Bosons with attraction between neighbours on the two-sublattice honeycomb lattice at filling 1

Each site of the infinite two-sublattice honeycomb lattice (every bond joins an A to a B) holds any number of bosons, n = b†b. An A site (1/2 of all) has 3 neighbours, and a B site has 3 neighbours.
H = −Σ_⟨ij⟩ K_ij − 3 Σ_⟨ij⟩ n_i n_j + Σ u_i, with K_ij = b_i†b_j + h.c. and u = 15n(n − 1), to which B sites add 16n.
Bound e, the lowest energy per site at mean density ⟨n⟩ = 1.

Bounds and percentage ranges are rounded outwards (lower ends down, upper ends up). Gaps and other percentages come from the printed numbers.

Anderson's bound writes H as a sum of overlapping cluster Hamiltonians h, each at least its lowest level. A chemical potential handles the density: replacing u by v = u − 6.5n shifts e by −6.5. Each h conserves N = Σ n, so small N can be diagonalized (levels at or near the minimum are rounded down, to certified floors). For the tail of large N, h is bounded by a sum of one-site floors, since ±K_ij ≤ n_i + n_j, and 2n_i n_j ≤ n_i² + n_j².
A bond, from A to B, has h = −K₁₂ − 3n₁n₂ + (1/3)v₁ + (1/3)v₂. On |0, 2⟩, |1, 1⟩, |2, 0⟩ it is [49/3, −√2, 0; −√2, −2, −√2; 0, −√2, 17/3]. For N = 0…2 the lowest levels are 0, −2.348, −2.3563. For whole n the floor is 3.5n² − (49/6)n ≥ 3n − 25/3 on A and 3.5n² − (17/6)n ≥ 3n − 7/3 on B, so h ≥ 3N − 32/3, which is at least −1.6667 from N = 3 on. So e ≥ 6.5 + 3/2 × (−2.3563) ≥ 2.965.

For the star of bonds around an A site, let h be 0.81u − 9.26n at the centre, plus the mean of 0.3u + 3.09n − 1.74K − 8.01n n_centre over its 3 neighbours. For N = 0…7 the lowest levels are 0, −9.344, −9.56, −9.687, −9.698, −7.55, −5.605, −4.016. For whole n the floor is 8.145n² − 23.15n ≥ 1.4n − 16.52 on the centre and 0.165n² + 0.55n ≥ 1.4n − 1.065 on each of 3 tips, so h ≥ 1.4N − 19.715, which is at least −8.515 from N = 8 on.
For the star of bonds around a B site, let h be 0.7u − 16.28n at the centre, plus the mean of 0.19u − 3.93n − 1.26K − 0.99n n_centre over its 3 neighbours. For N = 0…9 the lowest levels are 0, −5.216, −6.997, −8.667, −10.2297, −10.179, −9.96, −9.566, −7.702, −5.607. For whole n the floor is 10.005n² − 16.84n ≥ 1.4n − 8.235 on the centre and 0.785n² − 2.68n ≥ 1.4n − 5.175 on each of 3 tips, so h ≥ 1.4N − 23.76, which is at least −9.76 from N = 10 on.
The stars add up to H with u replaced by u − 13.19n, so e ≥ 13.19 + 1/2 × (−9.698) + 1/2 × (−10.2297) ≥ 3.226.

Trial states bound e from above. The best Gutzwiller product of one-site states that was found has n = 1. On-site energy 8, neighbours' interaction −4.5 and hopping 0 give e ≤ 3.500. Products of clusters of 2 sites, holding 1/3 of the bonds, give 3.422. Those of 4 sites, holding 1/2 of the bonds, give 3.383.

In the table, a cluster's bonds first have equal weights within a class, each with its share of its ends. Then each u, n, K_ij and n_i n_j gets its own weight. The chemical potential is optimized for every entry. Sectors up to the listed N are certified one by one, on symmetric states, which hold the lowest level by Perron–Frobenius. A double star is a bond and every bond that touches it. An asterisk means that the tail's floor is reached, so a higher N could do better. Gaps from the reweighted bounds to 3.383 are relative to T = 0.234, the size of the hopping energy in the cluster product.
clusters | sites | N ≤ | states in the largest sector | e ≥ (equal) | e ≥ (reweighted) | gap | seconds
bonds | 2 | 24 | 25 | 2.965 | 2.965 | 179% | 0.06
stars | 4, 4 | 9 | 53 | 3.164 | 3.227* | 67% | 0.3
double stars | 6 | 13 | 2856 | 3.186 | 3.241* | 61% | 1
hexagons | 6 | 11 | 784 | 3.171 | 3.171 | 91% | 0.1

For the double stars, leaving the weights of n, of u or of the bonds unoptimized gives 3.233, 3.220 or 3.224. With all weights free, also making equivalent sites agree on every P(n) up to n = 4 adds nothing visible. Thus 3.241 ≤ e ≤ 3.383, and the Gutzwiller bound is too high by 50% to 111% of T.

With the hopping scaled by s, using reweighted double stars:
s | e ≥ | Gutzwiller e ≤ | its largest |⟨b⟩|
1/4 | 3.484 | 3.500 | 0
1/2 | 3.438 | 3.500 | 0
3/4 | 3.358 | 3.500 | 0
5/4 | 3.083 (limited by the tail) | 3.500 | 0.14
3/2 | 2.883 | 3.425 | 0.44
2 | 2.342 | 2.985 | 0.65
As e is concave in s, the true hopping energy at s = 1 is at least (2.883 − 3.383)/0.5 = −1 and at most (3.383 − 3.484)/0.75 < −0.134.